An electron and a repulsive charge in a hard sphere with an electric field

In atomic units and without spin, H = ½p² + 1/r + 0.2z in the continuum ball r < 3, with ψ = 0 at its wall. Enclose E, the lowest level with L_z = 2. Levels are counted within that sector.

Bounds are rounded outwards (lower ones and floors down, upper ones up). Gaps come from the printed numbers.

Split off U = 0.2z, which is at least −0.6 in the ball. The rest separates, and local energies bound its first levels:
level | orbital | at least | with U = −0.6
1 | 3d | 2.382 | 1.782
2 | 4f | 3.214 | 2.614
3 | 5g | 4.197 | 3.597

Try f = r²(3 − r)Y(2, 2), where Y(ℓ, m) are normalized spherical harmonics with Condon–Shortley signs.
  zY(2, 2) = r[(√7/7)Y(3, 2)], and ⟨r⟩ = 21/10.
With ⟨½p²⟩ = 2 and ⟨1/r⟩ = 1/2, E ≤ 2 + 0.5 ≤ 2.500, and the variance is 1.510. Temple's bound E ≥ ⟨H⟩ − variance/(ρ − ⟨H⟩) needs a floor ρ under level 2 but above ⟨H⟩, and 2.614 is one.

To raise it, replace U by sU − 0.6(1 − s), so that every level rises with s. A floor ρ for one level then stays valid at larger s. There, each negative root of (H − ρ)v = μ(H − ρ)²v in a basis gives a floor ρ + 1/μ for one of the levels below (Lehmann). With 105 polynomials, and each s chosen beforehand from their Ritz values:
s | floor used | new floors, from level 1 | seconds, given the matrices
1 | 3.597 for level 3 | 2.355, 3.206 | 0.004
With ρ = 3.206 as the floor for level 2, the single function f gives E ≥ 2.5000 − 1.510/0.706 ≥ 0.3. Four orthogonal functions, each normalized, do better:
function | row of H | row of H² | coefficient
r²(3 − r)Y(2, 2) | 2.5000, 0.6031, 0.1618, 0 | 7.7595, 9.6433, 1.0135, 0.3322 | 30
r²(3 − r)(r − 21/10)Y(2, 2) | 0.6031, 5.9656, 0.0586, 0.1406 | 9.6433, 55.4539, 0.8344, 2.2109 | −6
r³(3 − r)Y(3, 2) | 0.1618, 0.0586, 3.5139, 1.1854 | 1.0135, 0.8344, 16.8748, 25.6752 | −3
r³(3 − r)(r − 9/4)Y(3, 2) | 0, 0.1406, 1.1854, 8.0046 | 0.3322, 2.2109, 25.6752, 113.3744 | 1
That mixture has ⟨H⟩ ≈ 2251.4613/946 ≈ 2.3800, ⟨H²⟩ ≈ 5460.5084/946 ≈ 5.7722 and variance 0.108, so 2.24 ≤ E ≤ 2.38.

Lehmann's lower bound is Temple's for the best mixture. Here it and Ritz's upper bound use polynomials in r, x, y and z that vanish at the wall, and Δ ≈ 0.852 is the distance to level 2.
degree | functions | Lehmann from 2.614 | Lehmann from 3.206 | Ritz | gap/Δ | seconds, given the matrices
3 | 1 | −11 | 0.3 | 2.6 | 2.7 | 0.003
4 | 3 | 1.87 | 2.25 | 2.38 | 0.15 | 0.003
5 | 6 | 2.291 | 2.338 | 2.357 | 0.022 | 0.003
6 | 10 | 2.3467 | 2.3538 | 2.3553 | 0.0018 | 0.003
7 | 15 | 2.35484 | 2.355095 | 2.355181 | 1.0e-4 | 0.003
9 | 28 | 2.35517704 | 2.35517748 | 2.35517769 | 2.5e-7 | 0.003

The best function has ⟨z⟩ ≈ −0.275 (f has 0), and its largest weights are 0.9677 on Y(2, 2), 0.0319 on Y(3, 2), 3.3e-4 on Y(4, 2) and 1.5e-6 on Y(5, 2) (uncertified).

Scaling the applied field:
factor | steps in s | level 2's floor before | after | lower | upper
0.1 | 0 | 3.154 | 3.154 | 2.38261 | 2.38262
0.3 | 1 | 3.034 | 3.213 | 2.38038 | 2.38039
0.7 | 1 | 2.794 | 3.210 | 2.36924 | 2.36925
1 | 1 | 2.614 | 3.206 | 2.35517 | 2.35518
1.3 | 1 | 2.434 | 3.201 | 2.33635 | 2.33636